Two electrons in an elliptic quantum dot in a magnetic field

Two electrons in a trap with frequencies 1 and 3, and a magnetic field of cyclotron frequency 0.5, have the relative Hamiltonian H = p² + ¼[1.0625x² + 9.0625y²] − 0.25L + λ/r on ℝ², in oscillator units, with λ = 6 and L the angular momentum. E₁ ≤ E₂ ≤ … are its singlet levels that are even under inversion.

Bounds, including ρ, are rounded outwards (lower ones down, upper ones up), and the starting bound on E₈ is lowered by a further 0.001. Gaps come from the printed numbers.

At λ = 0 the modes have frequencies ½[√(4² + 0.5²) ∓ √(2² + 0.5²)], so the levels 0.98479(i + ½) + 3.04634(j + ½), with i + j even, begin with 2.0156 at (0, 0), 3.9851 at (2, 0), 5.9547 at (4, 0), 6.0467 at (1, 1), 7.9243 at (6, 0), 8.0163 at (3, 1), 8.1082 at (0, 2) and 9.8939 at (8, 0). The tangent 6/r ≥ 9/2.32 − 3r²/2.32³ takes 0.9610 off each squared trap frequency, leaving modes 0.1945 and 2.8793. So E₁ ≥ 5.416 from 3.8793 + 0.5 × 0.1945 + 0.5 × 2.8793 and E₂ ≥ 5.805 from 3.8793 + 2.5 × 0.1945 + 0.5 × 2.8793.

Trial functions are rᵏ exp(ilθ) exp(−0.45r²), with θ the angle from the x axis and |l| ≤ k ≤ D, where the two lowest powers of l = 0 enter only as 1 + λr to keep ⟨H²⟩ finite. H sends rᵏ to (l² − k²)rᵏ⁻² + λrᵏ⁻¹ + (1.8k + 1.8 − 0.25l)rᵏ + (1.455625 − 2 cos²θ)rᵏ⁺², and between l = −2, 0 and 2, cos²θ has diagonal 1/2, 1/2, 1/2 and couplings 1/4 and 1/4.

Levels rise with λ, and if Eₙ₊₁ ≥ ρ, a state with mean η < ρ and variance σ² proves Eₙ ≥ η − σ²/(ρ − η). So start from E₈ ≥ 9.892, and raise λ while the Ritz value of E₇ (D = 28) stays under that.
λ | Ritz values just below η | η − σ²/(ρ − η) | from here on
2 | 7.13, 7.30, 8.88, 9.01 | 9.8253 − (9.5×10⁻⁶)/(9.892 − 9.8253) | E₇ ≥ 9.825
3.5 | 6.62, 7.91, 8.20, 9.57 | 9.7517 − (1.7×10⁻⁵)/(9.825 − 9.7517) | E₆ ≥ 9.751
3.8 | 5.19, 6.79, 8.06, 8.37 | 9.7020 − (7.7×10⁻⁶)/(9.751 − 9.7020) | E₅ ≥ 9.701
6 | 6.23, 7.89, 9.07 | 9.5256 − (7.7×10⁻⁶)/(9.701 − 9.5256) | E₄ ≥ 9.525

At λ = 6, take ρ = 9.525. On the lowest three Ritz vectors, each negative eigenvalue μ of H − ρ against (H − ρ)² gives one of Lehmann's lower bounds ρ + 1/μ, from E₃ down. E₁'s gap is relative to its Coulomb shift 4.22.
D | functions | E₃ | E₂ | E₁ | σ² for E₁ | gap | time
4 | 12 | [6.59, 9.66] | [0.24, 9.15] | ≤ 6.508 | 1.2 | – | 10 ms
6 | 24 | [6.97, 9.25] | [6.02, 8.38] | [4.97, 6.31] | 0.47 | 32% | 20 ms
8 | 40 | [8.16, 9.12] | [7.26, 8.06] | [6.176, 6.248] | 0.14 | 1.7% | 30 ms
12 | 84 | [8.996, 9.076] | [7.814, 7.901] | [6.2317, 6.2340] | 0.0070 | 0.055% | 50 ms
16 | 144 | [9.0677, 9.0732] | [7.8853, 7.8904] | [6.233494, 6.233560] | 0.00022 | 0.0016% | 70 ms
24 | 312 | [9.072977, 9.072989] | [7.8898733, 7.8898787] | [6.233550066, 6.233550099] | 1.0×10⁻⁷ | 7.8×10⁻⁷% | 0.22 s
Neither 3.9851 nor 5.805 could have served as Temple's ρ for E₁. E₁'s trial state has weights 0.0003, 0.0031, 0.0246, 0.1416, 0.4102, 0.2965, 0.0968, 0.0220, 0.0041, 0.0007, 0.0001 in l = −8, −6, −4, −2, 0, 2, 4, 6, 8, 10, 12, and under 0.0001 in each other l.